Lower bounds from spin-reflection positivity for a seven-site cluster with eight bonds in the Hubbard model

The seven sites have one orbital each, and the eight bonds are 1–2–…–7, 1–6 and 2–7. The Hamiltonian is H = −t Σ hᵢⱼ + U Σ nᵢ↑nᵢ↓, where hᵢⱼ = Σσ (c†ᵢσ cⱼσ + h.c.) hops along a bond. Here t = 1 and U = 4, so energies are in units of t.

E(M) is the lowest energy of this finite lattice model with seven electrons and Sᶻ = M, that is, with total spin at least M. We certify these energies and the spin gap.

Bounds are rounded outwards (lower ones down, upper ones up), unless marked ≈. Differences and percentages come from the printed numbers.

Sites 1, 3, 5 and 7 form one sublattice, against three in the other, and we start from half the difference, M = 1/2. Exchange particles and holes for the down spins, with a sign on one sublattice. A state becomes a 35×35 matrix W, indexed by the occupations a of four up electrons and b of four down holes. H acts as L(W) = TW + WT + D∘W, where T is the spinless hopping, ∘ multiplies entries, and D(a, b) = 16 − 4a·b. The cross term is minus a Gram matrix.

Replacing a Hermitian W by |W| can't raise that term and changes no other, so some lowest state has W₀ ⪰ 0 (Lieb). If W ≻ 0 and L(W) ⪰ eW, then E(1/2) tr(W₀W) = tr(W₀L(W)) ≥ e tr(W₀W). This matrix form of Barta's bound needs only 35×35 factorizations for 1,225 amplitudes. The one-electron levels are ±2.358, ±1.199, ±1 and 0. W = 1 has L(W) = 2T, so the lowest four give e ≈ 2×(−4.557) = −9.114. The best determinant found gives −3.61282 and a converged Lanczos vector −4.34924. Errors below are measured from the latter, as shares of the correlation energy between the two, 0.73642.

The matrix exp(−βT) is a projected spin-density-wave state, and multiplying its entries by exp(−gD), a Gutzwiller factor, keeps it positive. With tr W² = 1 and δ = 10⁻⁷ added to the diagonal, the largest e and the Rayleigh quotient bracket E(1/2) (a dash is below −100):

β | g = 0 | g = 0.05 | g = 0.1 | g = 0.2 | g = 0.3
0.3 | [−5.6, −3.44] | [−6.0, −3.1] | [−6.4, −2.7] | [−7.1, −2.0] | [−7.7, −1.4]
0.5 | [−14.1, −3.88] | [−5.16, −3.87] | [−5.34, −3.66] | [−6.2, −2.9] | [−7.0, −2.2]
0.7 | [−43, −3.75] | [−11.3, −4.03] | [−4.89, −4.04] | [−5.6, −3.53] | [−6.4, −2.7]
1.5 | [–, −2.9] | [−34, −3.64] | [−11.8, −4.07] | [−6.7, −4.18] | [−6.4, −3.59]
3 | [–, −2.6] | [−45, −3.40] | [−22, −3.90] | [−14.1, −4.18] | [−10.2, −3.74]
10 | [–, −2.6] | [−75, −3.37] | [−89, −3.87] | [–, −4.16] | [–, −3.74]

The best lower bound here, at β = 0.7 and g = 0.1, errs by 73%, and the best upper bound, at β = 3 and g = 0.2, by 23%. The latter state's own lower bound is worse than that of W = 1. Lanczos vectors grown from W = 1 needn't be positive, so δ is tuned for their lower bounds.

steps | least eigenvalue of W | δ | E(1/2) ≥ | error | E(1/2) ≤ | error
4 | −0.005 | 0.1 | −5.22 | 118% | −3.942 | 55%
8 | 0.004 | 0.03 | −4.87 | 71% | −4.311 | 5.2%
12 | 0.001 | 0.003 | −4.69 | 46% | −4.34853 | 0.096%
16 | 0.003 | 3×10⁻⁴ | −4.396 | 6.3% | −4.34923 | 0.0014%

After 53 Lanczos steps, W's eigenvalues begin 0.847, 0.314, 0.201, 0.170 and 0.161. With δ = 10⁻⁷ it proves −4.34926 ≤ E(1/2) ≤ −4.34924, in 0.02 s. Other sectors go the same way.

M | size of W | free electrons | E(M) ≥ | E(M) ≤ | E(M) − E(M − 1)
1/2 | 35 | −9.114 | −4.3493 | −4.3492 | –
3/2 | 21 | −7.114 | −3.4473 | −3.4472 | [0.9019, 0.9021]
5/2 | 7 | −4.716 | −2.1645 | −2.1644 | [1.2827, 1.2829]
7/2 | 1 | 0.000 | 0.0000 | 0.0000 | [2.1644, 2.1645]

So the ground state is a doublet, and the lowest state of higher spin is 0.9019 to 0.9021 above it, against 2.000 for free electrons.